Two-sided bounds on the π detachment energies of the cyclopentadienyl anion

The cyclopentadienyl anion, C₅H₅⁻, is the planar ring CH–CH–CH–CH–CH, numbered 1 to 5 in that order. The ring atoms lie on a circle in the yz plane, with z pointing from its centre to C1 and numbers increasing from +z towards +y, and outside bonds are radial. Its bonds, and their symmetric copies, are C1–C2 = 1.42 and C–H = 1.09 Å. Ĥ is the Coulomb Hamiltonian of 6 π electrons (30 more are frozen) in 5 orbitals: π₁² π₂² π₃² of Hartree–Fock (RHF) in cc-pVDZ, and the 2 virtual π combinations closest to the STO-3G space. Its rounded integrals define a finite-basis problem, not the continuum one. Energies are in eV, with totals counted from E(RHF) = −192.206 Eh. The Fock levels are π₁ −7.19, π₂ −1.51, π₃ −1.51, π₄ 15.82 and π₅ 15.82. Percentages are uncertified weights of vectors in excitations i → a of the RHF determinant (only the largest are listed).

ψ is the lowest of 28 ¹A₁ states (in C₂v). Bound the vertical detachment energies I₁ ≤ I₂ ≤ …, counted within each symmetry, to ²B₁ states of C₅H₅ in the same orbitals, with trial spaces of up to n + 1 holes and n particles (1h, 2h1p, …) and sharp floors under higher levels. Bounds are rounded outwards. Widths are taken from the printed bounds; other table entries, intermediate steps and diagnostics use unrounded values.

As exceptions, the intervals for I + ε and comparisons between bounds come from the printed numbers. In the tables, the Ritz value θ₁ is an upper bound, and so is rounded up.

A converged Temple bound fixes ψ's energy at −1.1239. Counted from there, Ritz values θ_j are upper bounds on I_j. Let W be the Gram matrix of their residuals, with W₁₁ = σ₁². Let β_m be level m + 1, rounded down after an untimed diagonalization and proved by a Cholesky factorization, so that I_(m+1) ≥ β_m. If θ_m < β_m, the eigenvalues of the m×m matrix θ_j δ_jk − W_jk/√((β_m − θ_j)(β_m − θ_k)) are lower bounds on I₁ to I_m (Lehmann; Temple for m = 1).

²B₁ has 39 states, beginning with 89% π₃ hole, 66% π₁ hole, 24% π₃² → π₅ and 42% π₂ π₃ → π₄, and β₁ = 5.35, β₂ = 9.55 and β₃ = 10.40. The bare π₃ hole has θ = 1.511 + 1.124, and 35% of its variance is from 2h1p terms; its largest part is 15% π₁ π₂ → π₄. At 2h1p, θ₁ = 1.963, θ₂ = 6.601, W₁₁ = 18.90, W₂₂ = 20.34 and |W₁₂| = 0. Temple gives I₁ ≥ 1.963 − 18.90/(5.35 − 1.963) ≈ −3.62. For m = 2 the diagonal is 1.963 − 18.90/7.587 = −0.53 and 6.601 − 20.34/2.949 = −0.30, so I₁ ≥ −0.53 and I₂ ≥ −0.30.
space | size | ms | θ₁ | σ₁ | I₁ ≥ (m = 1) | I₁ ≥ (m = 2) | I₁ ≥ (m = 3) | I₂ without β₁
1h | 2 | 0.5 | 2.64 | 5.07 | −6.85 | −17.02 | – | [−1.09, 8.32]
2h1p | 11 | 0.6 | 1.97 | 4.35 | −3.62 | −0.53 | – | [−0.30, 6.61]
3h2p | 28 | 0.6 | 1.17 | 1.50 | 0.62 | 0.89 | −10.92 | [4.78, 5.44]
4h3p | 37 | 0.8 | 1.109 | 0.748 | 0.976 | 1.041 | 1.048 | [5.18, 5.38]
At 4h3p, m = 3 is 2.2 times as tight as Temple. At 3h2p, m = 3 is 22 times looser than Temple.

The best bounds, including those from β, compare with Koopmans' theorem (ε is the Fock level, as rounded) as follows, for the distinct tabulated levels enclosed to within 2 eV:
state | largest part | I | width/I | Koopmans' −ε | I + ε
1 ²B₁ | 89% π₃ hole | [1.048, 1.109] | 5.7% | 1.51 | [−0.462, −0.401]
2 ²B₁ | 66% π₁ hole | [5.35, 5.38] | 0.56% | 7.19 | [−1.84, −1.81]